Frustrating spins 1/2 and 1 on a 9-site fragment of the face-centred cubic lattice

Sites 1, 2, 3, 6, 8, 9 have spin s = 1; sites 4, 5, 7 have spin s = 1/2. H = Σ J Sᵢ·Sⱼ over 16 bonds:
J = 2 on 1–5, 2–4, 2–7, 3–5, 4–9, 5–6, 5–8, 7–9
J = 1 on 4–5, 5–7
J = x on 1–3, 1–6, 2–5, 3–8, 5–9, 6–8
As x rises from 0, bound the first point x* at which the ground state's total spin changes.

Bounds are rounded outwards (lower ones down, upper ones up), and the intercepts and slopes of the states' lines are rounded up. Percentages come from the printed bounds.

Write H = A + xB. For x ≤ 0, Lieb–Mattis applies to the sublattices {1,3,4,6,7,8} and {2,5,9}, of spins 4×1 + 2×1/2 = 5 and 2×1 + 1/2 = 5/2, so S = 5/2. Let E be the lowest energy with S = 5/2, and F that of the other 7 sectors. Certified diagonalization (<0.1 s) gives, at x = 0:
S | multiplets | energy ≥ | slope ⟨B⟩ ≤
1/2 | 178 | −9.315 | −2.135
3/2 | 272 | −10.309 | 0.854
5/2 | 258 | −11.304 | 4.846
7/2 | 177 | −11.121 | 4.339
9/2 | 90 | −10.864 | 3.604
11/2 | 33 | −7.230 | 3.520
The 2 sectors left out have energy ≥ −1.501.

Split B into solvable pieces, with S(…) summing spins:
  S(1,8)·S(3,6) ≥ −2×(2 + 1) = −6
  S₅·S(2,9) ≥ −(1/2)×(2 + 1) = −1.5
So B ≥ −6 − 1.5 = −7.5. By Weyl, F ≥ −11.121 − 7.5x while E's state at x = 0 gives E ≤ −11.303 + 4.846x, so x* ≥ 0.182/12.346 ≥ 0.0147.

E and F are concave, so they lie above their chords and below their states' lines ⟨A⟩ + x⟨B⟩. The spin holds while one of E's lines is under F's chords, and has changed once one of F's lines is under E's chords. A coarse scan first finds the spin changed at x = 1, so start there.
x = 1: E ≥ −12.408 with line −8.644 − 3.763x, and F ≥ −13.351 (S = 3/2) with line −7.565 − 5.784x.
  −11.303 + 4.846x minus F's chord is −0.182 at 0 and 6.894 at 1, so x* ≥ 1×0.182/7.076 ≥ 0.025.
  −7.565 − 5.784x minus E's chord is 3.739 at 0 and −0.941 at 1, so x* ≤ 1×3.739/4.68 ≤ 0.80.
x = 0.5: E ≥ −10.593 with line −8.85 − 3.484x, and F ≥ −10.567 (S = 3/2) with line −7.901 − 5.33x.
  −11.303 + 4.846x minus F's chord is −0.182 at 0 and 1.687 at 0.5, so x* ≥ 0.5×0.182/1.869 ≥ 0.048.
  −7.901 − 5.33x minus E's chord is 0.027 at 0.5 and −0.823 at 1, so x* ≤ 0.5 + 0.5×0.027/0.85 ≤ 0.52.
x = 0.3: E ≥ −10.036 with line −10.127 + 0.304x, and F ≥ −10.056 (S = 3/2) with line −10.304 + 0.83x.
  −11.303 + 4.846x minus F's chord is −0.182 at 0 and 0.2068 at 0.3, so x* ≥ 0.3×0.182/0.3888 ≥ 0.14.
  −10.304 + 0.83x minus E's chord is 1 at 0 and −0.019 at 0.3, so x* ≤ 0.3×1/1.019 ≤ 0.30.
x = 0.2: E ≥ −10.336 with line −11.301 + 4.832x, and F ≥ −10.259 (S = 7/2) with line −11.114 + 4.28x.
  [0, 0.2] is safe: at worst, at 0.2, −10.334 < −10.259.
  −11.301 + 4.832x minus F's chord is −0.0756 at 0.2 and 0.2046 at 0.3, so x* ≥ 0.2 + 0.1×0.0756/0.2802 ≥ 0.226.
  −10.304 + 0.83x minus E's chord is 0.198 at 0.2 and −0.019 at 0.3, so x* ≤ 0.2 + 0.1×0.198/0.217 ≤ 0.292.
x = 0.25: E ≥ −10.094 with line −11.3007 + 4.8274x, and F ≥ −10.097 (S = 3/2) with line −10.3055 + 0.8342x.
  −11.3007 + 4.8274x minus F's chord is −0.07622 at 0.2 and 0.00315 at 0.25, so x* ≥ 0.2 + 0.05×0.07622/0.07937 ≥ 0.2480.
  −10.3055 + 0.8342x minus E's chord is 0.19734 at 0.2 and −0.00295 at 0.25, so x* ≤ 0.2 + 0.05×0.19734/0.20029 ≤ 0.2493.
x = 0.249: E ≥ −10.0988 with line −11.3008 + 4.8275x, and F ≥ −10.0979 (S = 3/2) with line −10.3055 + 0.8343x.
  [0.2, 0.249] is safe: at worst, at 0.249, −10.0987 < −10.0979.
  −11.3008 + 4.8275x minus F's chord is −0.0008525 at 0.249 and 0.003075 at 0.25, so x* ≥ 0.249 + 0.001×0.0008525/0.0039275 ≥ 0.2492.

So 0.2492 ≤ x* ≤ 0.2493. The width is 0.040% of the lower end, and Weyl's bound reached 5.9% of that end. To first order in x, S = 3/2 would cross at (−10.309 + 11.304)/(4.846 − 0.854) ≈ 0.249. Classical spins start to cant near 0.250. Further diagonalization finds a ground state with S = 3/2 at x = 0.25; S = 5/2 at x = 0.5; S = 3/2 at x = 1; S = 1/2 at x = 1.5, 2, 3, 5 and 10.